The low levels of LiH₄⁶⁺ as a crossed bow tie

Nucleus 1 (charge 3) is at (0,0,0); nuclei 2,3 (charge 1) are at height z = 2, 1.25 from the z axis, at azimuths 0° and 180°; nuclei 4,5 (charge 1) are at height z = −2, 1.25 from the z axis, at azimuths 90° and 270°. They are held fixed. An electron in ℝ³, at distances r₁, …, r₅ from them, has H = −½Δ − 3/r₁ − 1/r₂ − 1/r₃ − 1/r₄ − 1/r₅ in atomic units. Which levels lie below −1.90125, and in what order?

Bounds are rounded outwards (lower ones down, upper ones up). Gaps come from the printed bounds, as does the estimate's percentage error, which is rounded down.

The point group D₂d makes the sites within {2–5} equivalent. Its 5 symmetry sectors are named here by a function that belongs to each, about the centroid, (s) being the invariant one; (x,y) is 2-fold. The second level of (s) is called 2(s). One s orbital on each of the 5 sites spans 2×(s), (x,y) and (z), and the 15 p orbitals span 2×(s), 4×(x,y), 3×(z), (xy) and (xyz).

Charge 3 alone has shells at −9/2, −9/8 and −1/2, and the others add −1.70 at its site. First-order perturbation theory within each shell is uncertified, and its states needn't resemble the true ones. Matched to each sector's levels by rank, it puts 1(s) near −6.196, 1(z) near −2.944, 2(s) near −2.731, 1(x,y) near −2.687, 3(s) near −1.832, 2(x,y) near −1.786 and 2(z) near −1.642.

By Birman–Schwinger, the levels below −(1.95)²/2 are as many as the eigenvalues above 1.95 of Σ ZᵢPᵢₙ/n, where Zᵢ is site i's charge and Pᵢₙ projects on its shell n of Sturmians (hydrogen orbitals with exponent 1.95) in the inner product of −½Δ + 1.90125. Past shell N, replacing 1/n by 0 can only lower that count, and by 1/(N+1) only raise it. The larger count is finite once 7/(N+1) < 1.95, from N = 3 on. Interval arithmetic gives these numbers of levels in each sector, and of states in all:
N | (s) | (x,y) | (z) | others | states | time
2 | ≥1 | ≥0 | ≥0 | ≥0 | ≥1 | 7 ms
3 | 2–6 | 0–5 | 1–6 | 0–2 | 3–24 | 20 ms
4 | 2–4 | 1–3 | 1–3 | 0 | 5–13 | 30 ms
6 | 3 | 2 | 1–2 | 0 | 8–9 | 50 ms
8 | 3 | 2 | 2 | 0 | 9 | 0.1 s
So exactly 9 states, not counting spin, lie below −1.90125.

Moving the exponent from 1.95 until a count changes encloses each level E.
level | N=4 (0.1 s) | N=8 (0.3 s) | N=13 (4.6 s) | functions | last gap/(−E)
1(s) | [−7.25, −4.92] | [−6.40, −5.92] | [−6.26, −6.11] | 583 | 2%
2(s) | [−3.25, −2.30] | [−2.97, −2.81] | [−2.916, −2.872] | 583 | 2%
3(s) | [−2.57, −1.53] | [−2.17, −2.03] | [−2.122, −2.085] | 583 | 2%
1(x,y) | [−2.94, −2.24] | [−2.764, −2.727] | [−2.7554, −2.7489] | 1022 | 0.2%
2(x,y) | [−2.57, −1.56] | [−2.228, −2.152] | [−2.209, −2.196] | 1022 | 0.6%
1(z) | [−3.20, −2.43] | [−3.036, −3.005] | [−3.0274, −3.0208] | 579 | 0.2%
2(z) | [−2.49, −1.35] | [−2.06, −1.95] | [−2.036, −2.020] | 579 | 0.8%
Of 16 pairs of levels in different sectors, these columns order 4, 14 and 16. N = 13 proves 1(s) < 1(z) < 2(s) < 1(x,y) < 2(x,y) < 3(s) < 2(z).

The first excitation, to 1(z), costs between 3.08 and 3.24. The first-order estimate wrongly puts 3(s) below 2(x,y). The estimate −1.642 for 2(z) is at least 18% too high.

With all lengths times 0.5, N = 13 gives 1(s) in [−7.911, −7.872], 1(z) in [−4.5404, −4.5361], 2(s) in [−3.878, −3.848], 1(x,y) in [−3.8822, −3.8794], 2(x,y) in [−2.6687, −2.6646], 3(s) in [−2.6023, −2.5979] and 2(z) in [−2.28543, −2.28460]. So on the way 2(s) crosses 1(x,y).